Extended Bose–Hubbard model on the body-centred cubic lattice at fixed chemical potential: moment bootstrap

Each site of the infinite body-centred cubic lattice holds any number of bosons, n = b†b. A site has 8 neighbours.
H = −Σ_⟨ij⟩ (b_i†b_j + h.c.) + 4 Σ_⟨ij⟩ n_i n_j + 30 Σ n_i(n_i − 1) − 83 Σ n_i.
Bound e, the lowest energy per site over all particle numbers.

Bounds and proved ranges are rounded outwards (lower ends down, upper ends up). Gaps come from the rounded bounds.

For a first lower bound, dropping (b_i − b_j)†(b_i − b_j) ≥ 0 and n_i n_j ≥ 0 from every bond leaves 30n(n − 1) − 91n on each site. For n = 0, 1, 2, … this convex function starts 0, −91, −122, −93, −4, so e ≥ −122.

Trial states give the upper bounds −67.76 from a mean-field product with ⟨n⟩ = 1.15 and |⟨b⟩| = 0.61; −67.84 from a product of clusters of 4 sites.

The bootstrap works with the moments of a large periodic lattice's ground state, which stays a ground state when averaged over the space group, complex conjugation and the global phase. Let 1 be a neighbour of site 0, and average over the choices. Then
e = −83⟨n⟩ + 30⟨b†²b²⟩ − 8⟨b₀†b₁⟩ + 16⟨n₀n₁⟩.
Minimizing this under constraints that the ground state obeys gives a lower bound. For any operators O, the matrix ⟨O†O′⟩ is positive (positivity), and ⟨[H, O]⟩ = 0 (stationarity). As no O can lower the energy, the matrix G(O, O′) = ½⟨O†[H, O′] + O′†[H, O]⟩ is positive too (stability). For example,
G(b, b) = 83⟨n⟩ − 60⟨b†²b²⟩ + 8⟨b₀†b₁⟩ − 32⟨n₀n₁⟩
G(b†, b†) = −83 + 69⟨n⟩ + 60⟨b†²b²⟩ − 8⟨b₀†b₁⟩ + 32⟨n₀n₁⟩
G(n, n) = 8⟨b₀†b₁⟩
G(b², b²) = 106⟨b†²b²⟩ − 120⟨b†³b³⟩ + 16⟨b₀†²b₀b₁⟩ − 64⟨b₀†²b₁†b₀²b₁⟩
G(b†b², b†b²) = 23⟨b†²b²⟩ − 97⟨b†³b³⟩ − 60⟨b†⁴b⁴⟩ + 16⟨b₀†²b₀b₁⟩ − 32⟨b₀†²b₁†b₀²b₁⟩ + 8⟨b₀†³b₀²b₁⟩ − 32⟨b₀†³b₁†b₀³b₁⟩
G(b†², b†²) = −212 + 424⟨n⟩ + 614⟨b†²b²⟩ + 120⟨b†³b³⟩ − 32⟨b₀†b₁⟩ + 256⟨n₀n₁⟩ − 16⟨b₀†²b₀b₁⟩ + 64⟨b₀†²b₁†b₀²b₁⟩
G(b, b†b²) = 23⟨b†²b²⟩ − 60⟨b†³b³⟩ + 8⟨b₀†²b₀b₁⟩ − 32⟨b₀†²b₁†b₀²b₁⟩

The first rung is positivity for the operators 1, b₀², b₀³, and b, b† and n on site 0 and its 8 neighbours. Later rungs add stationarity and stability, which grow with the moments in use, and these groups of operators with their adjoints (not counting any that the first rung has):
hops (16 operators): b_i†b_j, n_j on bonds at site 0
cubics (82 operators): b_i, n_i b_i, n_i b_j, b_i†b_j² on the hops' bonds
pairs (33 operators): b_i², b_i b_j there
quartics (49 operators): b_i†²b_i², b_i†²b_i b_j, n_i n_j there
integers: ⟨O†(n₀ − m)(n₀ − m − 1)O′⟩ is positive, for m = 0…3 and O of degree 2 or less
Each dual certificate is checked in interval arithmetic. Its residual is controlled by a priori bounds ⟨b†ᵏbᵏ⟩ ≤ 2.6, 3.9, 4.1, 2.5, … for k = 1, 2, …, which follow from G(bᵏ, bᵏ) ≥ 0.

Each row keeps the earlier constraints. Where there was a choice, the first column shows the gap that each candidate would leave, and the best was taken. Gaps to −67.84 are relative to the size of the best trial state's hopping energy, which is 3.11.
gap if added | added | moments | largest matrix | e ≥ | gap | seconds (other candidates excluded)
– | first rung | 11 | 10 | −79.58 | 377% | 0.03
– | stationarity and stability | 30 | 10 | −79.58 | 377% | 0.03
hops 110%, cubics 175%, pairs 377%, quartics 260%, integers 287% | hops | 124 | 26 | −71.26 | 110% | 0.1
cubics 107%, pairs 110%, quartics 41%, integers 87% | quartics | 291 | 75 | −69.10 | 41% | 0.7
cubics 36%, pairs 41%, integers 38% | cubics | 930 | 75 | −68.95 | 36% | 8
pairs 36%, integers 33% | integers | 930 | 75 | −68.87 | 33% | 8
– | pairs | 930 | 75 | −68.86 | 33% | 9
The last rung has 34 stationarity equations. Its gap is 83% without stability, 62% without quartics, 53% without hops, 37% without cubics, 36% without integers and still 33% without pairs or without stationarity.

Some optimal moments of the first and last rungs follow. They are uncertified, and quantities at an optimum use their unrounded values. Extremizing a moment on the last rung, with the energy held below the best trial state's, proves a range for it. A dash marks a first-rung moment that isn't in e, or a range that wasn't calculated.
moment | first rung | last rung | proved range
⟨n⟩ | 1.32 | 1.20 | 1.03 to 1.36
⟨b†²b²⟩ | 0.41 | 0.43 | 0.08 to 0.77
⟨b₀†b₁⟩ | 1.32 | 0.58 | 0.19 to 0.79
⟨n₀n₁⟩ | 1.730 | 1.403 | –
⟨b†³b³⟩ | – | 0.008 | –
At the last optimum, G(b, b†b²)² ≤ G(b, b) G(b†b², b†b²) reads 0.867² ≤ 33.4 × 2.67. The density is strictly between 1 and 2, which excludes a Mott insulator of integer filling. In all, −68.86 ≤ e ≤ −67.84.

With stationarity, stability, hops, quartics and cubics added, at other chemical potentials:
coefficient of Σ n | e ≥ | trial state's e | ⟨n⟩
−53 | −37.63 | −37.28 | 0.942 to 1.015
−68 | −52.54 | −52.28 | 0.980 to 1.071
−98 | −88.70 | −86.78 | 1.20 to 1.61
−113 | −111.66 | −109.14 | 1.39 to 1.81